Beyond T2 with three-electron density matrices: methylmagnesium chloride (CH₃MgCl) with Mg–Cl at 2.7 Å, (8e, 7o)

The model geometry is C3v, with these bond lengths in Å: Mg–C 2.08; Mg–Cl 2.21; each C–H 1.10. Angles: C–Mg–Cl 180°, H1–C–Mg 111°. From there Mg–Cl is set to 2.7 Å, the pieces moving rigidly. H is the Coulomb Hamiltonian of 8 electrons in the 7 natural orbitals of a ¹A′ CASSCF/cc-pVDZ solution, with 15 inner orbitals (12 a′, 3 a″) kept full. This finite model is defined by its integrals in double precision, and its lower bounds say nothing about the continuum.

Orbitals (Cs labels; main atomic weights; outer means beyond the valence shells):
1 (a′): Cl 3s
2 (a′), 3 (a″): Cl 3p
4 (a′): on Cl; Cl 3p 82%, Cl 3s 10%
5 (a′): outer
6 (a′), 7 (a″): outer Cl d

The determinant Φ with occupations |2222000⟩ lies at −698.7734 hartree. E is H's lowest singlet eigenvalue, in millihartree (mEh) from there, and −E will be called the correlation energy. How much of the gap that the two-electron conditions leave do the four three-electron conditions close, and which of them matter?

Energy bounds are rounded outwards (lower ones down, upper ones up). The gaps and percentages that follow come from the printed numbers.

⟨H⟩ is linear in the one- and two-electron density matrices (the moments), so its minimum under conditions that every state obeys is a lower bound, here certified in interval arithmetic. The minimizing moments are called the optimum. With annihilators a, occupations n = a†a and their total N, ⟨B†B⟩ ≥ 0 for any linear combination B of monomials aa (D), a†a† (Q) or a†a (G). For aaa (T1) or a†aa (T2), the three-electron terms cancel in ⟨B†B + BB†⟩ ≥ 0. The moments are spin-invariant, and obey the sum rules ⟨X(N − 8)⟩ = ⟨XS_z⟩ = 0 for X = 1 or a†a.

Full CI (260 ¹A′ functions) gives a state Ψ with the leading weights |2222000⟩ 0.978, |2121110⟩ 0.0044, |2211101⟩ 0.0044, |2220200⟩ 0.0042, |2112011⟩ 0.0022, |2022020⟩ 0.0015. Ψ proves E ≤ −47.5276 and is numerically exact, so a lower bound's gap to that is its own slack. With two-electron moments alone:
conditions | E ≥ | gap | gap over −E | seconds
DQG | −52.05 | 4.5224 | 9.5% | 0.3
DQG+T1 | −48.794 | 1.2664 | 2.7% | 0.6
DQG+T1+T2 | −47.5713 | 0.0437 | 0.092% | 3.0

T1 and T2 each ask only that a sum of two squares be positive. With three-electron moments as further unknowns, each square can be held positive alone: ⟨B†B⟩ ≥ 0 for B of type aaa (D3) and a†a†a† (Q3), which add up to T1, and a†aa (E3) and a†a†a (F3), which add up to T2. The sum rules, now also with X = a†a†aa, tie the 56 electron triples to the 28 pairs. The unknowns grow from 365 to 3,903, and the new conditions are matrices of these sizes, by spatial symmetry.
operators | a′ | a″
D3, Q3, spin 1/2 | 60 | 52
D3, Q3, spin 3/2 | 15 | 20
E3, F3, spin 1/2 | 185 | 158
E3, F3, spin 3/2 | 75 | 72

Each line below adds some of them to DQG+T1+T2. An eigenvalue is the least value of a condition's mean square over B with coefficients of norm 1, and the last column has those below −10⁻⁵ of the conditions left out, at the optimum found. That optimum is uncertified. Its three-electron moments do not enter ⟨H⟩ and need not be unique, so one violated inequality can sometimes be mended at no cost, even where the whole condition cannot.
added | E ≥ | gap over −E | share of the DQG+T1+T2 gap closed | seconds | eigenvalues
D3 and Q3 | −47.5711 | 0.092% | 0.5% | 81 | E3 −0.0011, F3 −0.0011
E3 | −47.5423 | 0.031% | 66% | 110 | Q3 −0.00010, F3 −0.00016
F3 | −47.5309 | 0.0069% | 92% | 140 | E3 −0.00003
E3 and F3 | −47.5291 | 0.0032% | 97% | 150 | –
all four | −47.5291 | 0.0032% | 97% | 138 | –

With D3 and Q3, the optimum violates F3, for example on orbitals 2, 3 [Cl 3p], 4 [on Cl] and 6, 7 [outer Cl d]. Take B₁ = a†₂↑a†₄↓a₇↓ and B₂ = a†₃↑a†₄↓a₆↓.
rounded mean of | Ψ | optimum
B₁†B₁ = (1−n₂↑)(1−n₄↓)n₇↓ = n₇↓ − n₂↑n₇↓ − n₄↓n₇↓ + n₂↑n₄↓n₇↓ | 0.000042 | 0.000023
B₂†B₂ = (1−n₃↑)(1−n₄↓)n₆↓ | 0.000042 | 0.000023
B₁†B₂ = −(1−n₄↓)a†₃↑a†₇↓a₆↓a₂↑ | −0.000007 | −0.000040
In the last column the cross term's size exceeds the Cauchy–Schwarz limit √(0.000023×0.000023) = 0.000023. For B = B₁ + B₂, ⟨B†B⟩ = 0.000023 + 0.000023 − 2×0.000040 = −0.000034, against 0.000070 in Ψ. T2 lets this pass, because the optimum's ⟨BB†⟩ is about 2.0, which makes up for it. Imposing this 2×2 block alone gains next to nothing.

With E3, the optimum violates F3, for example on orbitals 1 [Cl 3s], 2 [Cl 3p], 4 [on Cl], 5 [outer] and 6 [outer Cl d]. Take B₁ = a†₅↑a†₆↑a₁↓, B₂ = a†₂↑a†₄↑a₁↓ and B₃ = a†₁↑a†₄↑a₂↓.
rounded mean of | Ψ | optimum
B₁†B₁ = n₁↓(1−n₅↑)(1−n₆↑) = n₁↓ − n₁↓n₅↑ − n₁↓n₆↑ + n₁↓n₅↑n₆↑ | 0.985177 | 0.985168
B₂†B₂ = n₁↓(1−n₂↑)(1−n₄↑) | 0.001312 | 0.001321
B₃†B₃ = (1−n₁↑)n₂↓(1−n₄↑) | 0.000009 | 0.000010
B₁†B₂ = n₁↓a†₂↑a†₄↑a₆↑a₅↑ | −0.035176 | −0.035205
B₁†B₃ = a†₁↓a₆↑a₅↑a†₁↑a†₄↑a₂↓ = −a†₁↑a†₁↓a†₄↑a₆↑a₅↑a₂↓ | 0.000064 | 0.000089
B₂†B₃ = −(1−n₄↑)a†₁↑a†₁↓a₂↓a₂↑ | −0.000014 | −0.000075
For B = B₁ + 24B₂ + 34B₃, the last column gives ⟨B†B⟩ = 0.985168 + 576×0.001321 + 1156×0.000010 − 48×0.035205 + 68×0.000089 − 1632×0.000075 = −0.048564, against 0.044349 in Ψ. T2 lets this pass, because the optimum's ⟨BB†⟩ is about 3.9, which makes up for it. Imposing this 3×3 block alone gains next to nothing.

The optima can be compared with Ψ. In this selection, n with no arrow counts both spins, and S is an orbital's spin.
rounded mean of | Ψ | all four | DQG+T1+T2 | DQG
n₁ | 1.999 | 1.999 | 1.999 | 1.998
n₂, n₃ | 1.990 | 1.990 | 1.990 | 1.986
n₄ | 1.977 | 1.977 | 1.977 | 1.979
n₅ | 0.019 | 0.019 | 0.019 | 0.022
n₆, n₇ | 0.013 | 0.013 | 0.013 | 0.014
a†₅↑a†₅↓a₄↓a₄↑ | −0.065 | −0.065 | −0.064 | −0.056
a†₆↑a†₆↓a₂↓a₂↑ | −0.039 | −0.039 | −0.039 | −0.044
a†₆↑a†₆↓a₄↓a₄↑ | −0.037 | −0.037 | −0.037 | −0.044
S₄·S₅ | −0.007 | −0.006 | −0.006 | −0.007
S₂·S₆ | −0.005 | −0.005 | −0.005 | −0.005

So −47.5291 ≤ E ≤ −47.5276. The three-electron conditions divide the gap by about 0.0437/0.0015 = 29, for 46 times the run time.